How low can the lattice energy of rigid-ion MgMoO₄ be, over all crystal structures?

Ions are modelled as classical hard spheres with central point charges: Mg²⁺ of radius 0.7 Å, Mo⁶⁺ of radius 0.45 Å and O²⁻ of radius 1.4 Å. Two ions that don't overlap have the energy Z_i Z_j/r, with r in Å, so the unit is e²/(4πε₀ Å), about 14.4 eV. The radii only define a model, which needn't reproduce a real compound. Bound E₀, the infimum of the Ewald energy per formula unit over all periodic arrangements with the composition MgMoO₄, at any density and with any cell.

Bounds are rounded outwards (lower ones down, upper ones up), and the separate crystals' energies up. Gaps come from the printed bounds, as does the final percentage saved, which is rounded up.

Onsager spreads each charge over its ion's surface. By Newton's theorem no pair energy changes, and the total with the self-energies Z²/(2R) is a nonnegative field energy. So E₀ ≥ −(4/0.7 + 36/0.45 + 16/1.4)/2 ≈ −(5.7143 + 80 + 11.4286)/2 ≥ −48.6. Shells of like sign may overlap, since that only lowers their repulsion. So the cations' shells can grow by δ if the anions' shrink by δ. The best δ solves 4/(0.7 + δ)² + 36/(0.45 + δ)² = 16/(1.4 − δ)², and δ = 0.68 gives E₀ ≥ −(4/1.38 + 36/1.13 + 16/0.72)/2 ≈ −(2.8986 + 31.8584 + 22.2222)/2 ≥ −28.49.

The contact distances are Mg–Mg 1.4, Mg–Mo 1.15, Mg–O 2.1, Mo–Mo 0.9, Mo–O 1.85, O–O 2.8, and the radius ratios are 0.50 and 0.32. Each structure type (or its antitype) below has its free parameters tuned within a range and is shrunk until ions touch. Only the nearest shells are listed.
type | O around Mg | O around Mo | touching, to 0.5% | volume (Å³) | E, at most
zircon (c/a = 1.05) | 4 at 2.10, 4 at 3.03 | 4 at 1.85, 4 at 3.46 | Mg–O, Mo–O | 88.5 | −20.48
TlAlF₄ (c/a = 1.72) | 8 at 3.15, 8 at 3.94 | 6 at 1.98, 16 at 4.43 | O–O | 107 | −20.40
The first is I4₁/amd (origin choice 1) with a = 6.967 and c/a = 1.047, Mg at (0, 0, 0), Mo at (0, 0, 1/2), O at (0, 0.22, 0.358). Separate crystals, MgO (rock salt type, −3.328) + MoO₃ (ReO₃ type, −18.089), give −21.41, which is lower.
The zircon type lies 8.01 above the better smearing bound. No shells overlap in it, so all of that is field energy.

More generally, replace each pair energy by a smooth h_ij(r) that is no larger beyond contact. If the matrix of Fourier transforms ĥ_ij(k) is positive semidefinite, the sum of h over all pairs and self-pairs is a sum of squares over k, so E₀ ≥ −[h_MgMg(0) + h_MoMo(0) + 4h_OO(0)]/2. A semidefinite program takes h_ij as a Gaussian-smoothed pair energy plus a polynomial in r² times a Gaussian, and interval arithmetic verifies it. Its dual is the relaxed optimum, a set of neighbour shells (uncertified, and counted only above 0.02 neighbours) that no crystal need have. Gaps are relative to the best lattice energy found.
method | O touching Mg | O touching Mo | h_MgMg(0), h_MoMo(0), h_OO(0) | lower bound | gap | seconds (per Gaussian width)
ionic radii | – | – | 5.714, 80.000, 2.857 | −48.6 | 127% | –
shifted radii | – | – | 2.8986, 31.8584, 5.5556 | −28.49 | 33% | –
degree 3 | 2.91 | 8.46 | 2.272, 23.835, 5.322 | −23.70 | 11% | 1.1
degree 7 | 2.25 | 6.88 | 2.185, 22.765, 5.257 | −22.99 | 7.4% | 3.4
degree 15 | 2.23 | 6.81 | 2.181, 22.715, 5.248 | −22.95 | 7.2% | 4.6
degree 23 | 2.23 | 6.81 | 2.181, 22.715, 5.248 | −22.95 | 7.2% | 7.7
So −22.95 ≤ E₀ ≤ −21.41.

nearest shells | relaxed optimum | zircon type
Mg around Mg | 0.59 at 4.07, 7.03 at 5.02 | 4 at 3.93, 8 at 6.13
Mo around Mg | 2.31 at 3.83, 1.91 at 6.36 | 2 at 3.65, 4 at 3.93
O around Mg | 2.23 at 2.10, 8.36 at 4.12 | 4 at 2.10, 4 at 3.03
Mo around Mo | 7.28 at 3.60, 7.23 at 4.48 | 4 at 3.93, 8 at 6.13
O around Mo | 6.81 at 1.85, 28.8 at 3.87 | 4 at 1.85, 4 at 3.46
O around O | 12.2 at 2.80, 13.6 at 4.28 | 2 at 3.00, 5 at 3.07–3.08
Without the hard cores between like charges, the bound falls to −25.57, and the optimum has O–O pairs at 1.93.

So forming MgMoO₄ from the separate crystals above can save at most 7.2% of their lattice energy.